Bounds on the magnetization of the Hubbard model on a chain with 7-rings and five sites per cell at n = 7/5

Spin-½ electrons move on an infinite one-dimensional lattice with sites A, B, C, D and E in each cell. Each cell's bonds, with the far end's cell offset in brackets, are of four types:
  α: A–D, E–A(1)
  β: B–C
  γ: B–D, B–E
  δ: C–C(1)
Coordination numbers are 2 for A, D and E, and 3 for B and C.

  H = −Σ_bonds t T_ij + Σ_sites U d_i,

with T_ij = Σ_σ (c†_iσ c_jσ + h.c.), n_i = n_i↑ + n_i↓ and d_i = n_i↑ n_i↓. Here t = 1 and U = 12. There are n = 7/5 electrons per site, or 7 per cell. Let m be twice the total Sᶻ per site, and e(m) the lowest energy per site at that m. How large can m be in a ground state, with and without a field term −b m?

Bounds are rounded outwards (lower ones down, upper ones up), and the lines' intercepts down. Percentages come from the printed numbers, and the percentage of saturation is rounded up.

Lower bounds come from Anderson's argument. In a symmetry-averaged state equivalent terms have equal means, so one cell of H − μ Σ n_i − 2bSᶻ has the same mean as any cluster operator h with the same total coefficient for each type of term. That mean is at least the lowest level of h over all particle numbers, or the sum of these if several clusters share h. The equivalent sites are D ~ E. The coefficients are optimized on the sites A0 B0 C0 D0 (I) and C0 B1 C1 C2 (II), and then on C0 A1 B1 C1 D1 E1 A2 C2, there with T_ij and S_i·S_j allowed on further pairs (S_i the spin at i), in 11 s a point. Sites are named by position, so B1 is site B of cell 1. Upper bounds are from matrix-product states of bond dimension up to 56. The gap between the two is given relative to the energy 0.762 that the lowest trial state gains over uncorrelated sites, filled at random so as to minimize just the on-site terms. These have energy 4.800.

At m = 1/15, with sites numbered from 1 as listed, the coefficients on four sites, at μ = 11.78 and b = 0.1, round to
  h on I = −2 T_14 − 0.7 T_23 − 2 T_24 + 12 d_1 + 11.06 d_2 + 2.47 d_3 + 24 d_4 − 11.78 n_1 − 10.95 n_2 − 2.31 n_3 − 23.56 n_4 − 0.2 Sᶻ_1 − 0.21 Sᶻ_2 + 0.05 Sᶻ_3 − 0.4 Sᶻ_4.
  h on II = −0.3 T_23 − (T_13 + T_34)/2 + 0.94 d_2 + 3.76(d_1 + d_4)/2 + 5.77 d_3 − 0.83 n_2 − 3.66(n_1 + n_4)/2 − 5.81 n_3 + 0.01 Sᶻ_2 − 0.15(Sᶻ_1 + Sᶻ_4)/2 − 0.1 Sᶻ_3.
With 0, 1, 2, … electrons the lowest levels are about 0.00, −24.38, −37.06, −47.86, −50.56, −51.964, −51.959, −50.99, −47.67 on I; 0.00, −6.00, −8.28, −10.02, −10.91, −11.251, −11.249, −10.95, −10.13 on II. The proved minima give e ≥ [−51.9642 − 11.2515 + 11.78 × 7 + 0.1 × 1/3]/5 ≥ 3.855. A separate certificate, not shown, has less rounded coefficients, and its own minima over all particle numbers give 3.856.

At m = 7/15, the coefficients on four sites, at μ = 11.8 and b = 0.42, round to
  h on I = −2 T_14 − 0.56 T_23 − 2 T_24 + 12 d_1 + 9.79 d_2 + 2.57 d_3 + 24 d_4 − 11.8 n_1 − 9.55 n_2 − 2.41 n_3 − 23.6 n_4 − 0.84 Sᶻ_1 − 0.48 Sᶻ_2 − 0.18 Sᶻ_3 − 1.68 Sᶻ_4.
  h on II = −0.44 T_23 − (T_13 + T_34)/2 + 2.21 d_2 + 3.04(d_1 + d_4)/2 + 6.39 d_3 − 2.25 n_2 − 3.13(n_1 + n_4)/2 − 6.26 n_3 − 0.36 Sᶻ_2 − 0.38(Sᶻ_1 + Sᶻ_4)/2 − 0.28 Sᶻ_3.
The levels are about 0.00, −25.02, −36.96, −46.89, −49.54, −50.950, −50.949, −50.12, −46.36 on I; 0.00, −6.55, −8.95, −10.93, −12.48, −12.820, −12.816, −12.65, −11.64 on II. The proved minima give e ≥ [−50.9502 − 12.8199 + 11.8 × 7 + 0.42 × 7/3]/5 ≥ 3.961. Keeping more decimals of the minima gives 3.962.

The table's other lower bounds, including all those on 8 sites, come from separate certificates that are not shown. Unless stated otherwise, what follows uses the better lower bound in each row. Full polarization is m = 3/5. Each certificate holds at every m, as a line of slope b below e(m).
m | lower bound, 4 sites | lower bound, 8 sites | upper bound | gap | the better bound's line
0 | 3.853 | 3.949 | 4.038 | 12% | 3.949
1/15 | 3.856 | 3.949 | 4.043 | 12% | 3.949
1/5 | 3.882 | 3.956 | 4.053 | 13% | 3.921 + 0.172m
1/3 | 3.917 | 3.983 | 4.077 | 12% | 3.913 + 0.208m
2/5 | 3.936 | 3.997 | 4.091 | 12% | 3.909 + 0.218m
7/15 | 3.962 | 4.016 | 4.114 | 13% | 3.841 + 0.374m
3/5 | 4.029 | 4.070 | 4.133 | 8.3% | –
At full polarization any large enough b will do, so no line is listed.

Without a field, no line may lie above a trial energy at the ground state's m. Here the state with m = 0 reaches 4.038, so m ≤ (4.038 − 3.841)/0.374 ≤ 0.53. That is 89% of saturation at most. By convexity and spin reversal e(0) is the minimum, so full polarization costs at least 4.070 − 4.038 = 0.032 and at most 4.133 − 3.949 = 0.184 per site. To beat the state with m = 0, saturation needs b ≥ (4.070 − 4.038)/0.6 ≥ 0.053.

Convexity also brackets the field that holds a given m between chords (lower limits under 0.01 are left out):
  m = 1/15: b ≤ (4.133 − 3.949)/(8/15) ≤ 0.35
  m = 1/5: b ≤ (4.133 − 3.956)/0.4 ≤ 0.45
  m = 1/3: b ≤ (4.133 − 3.983)/(4/15) ≤ 0.57
  m = 2/5: b ≤ (4.133 − 3.997)/0.2 ≤ 0.68
  m = 7/15: b ≤ (4.133 − 4.016)/(2/15) ≤ 0.88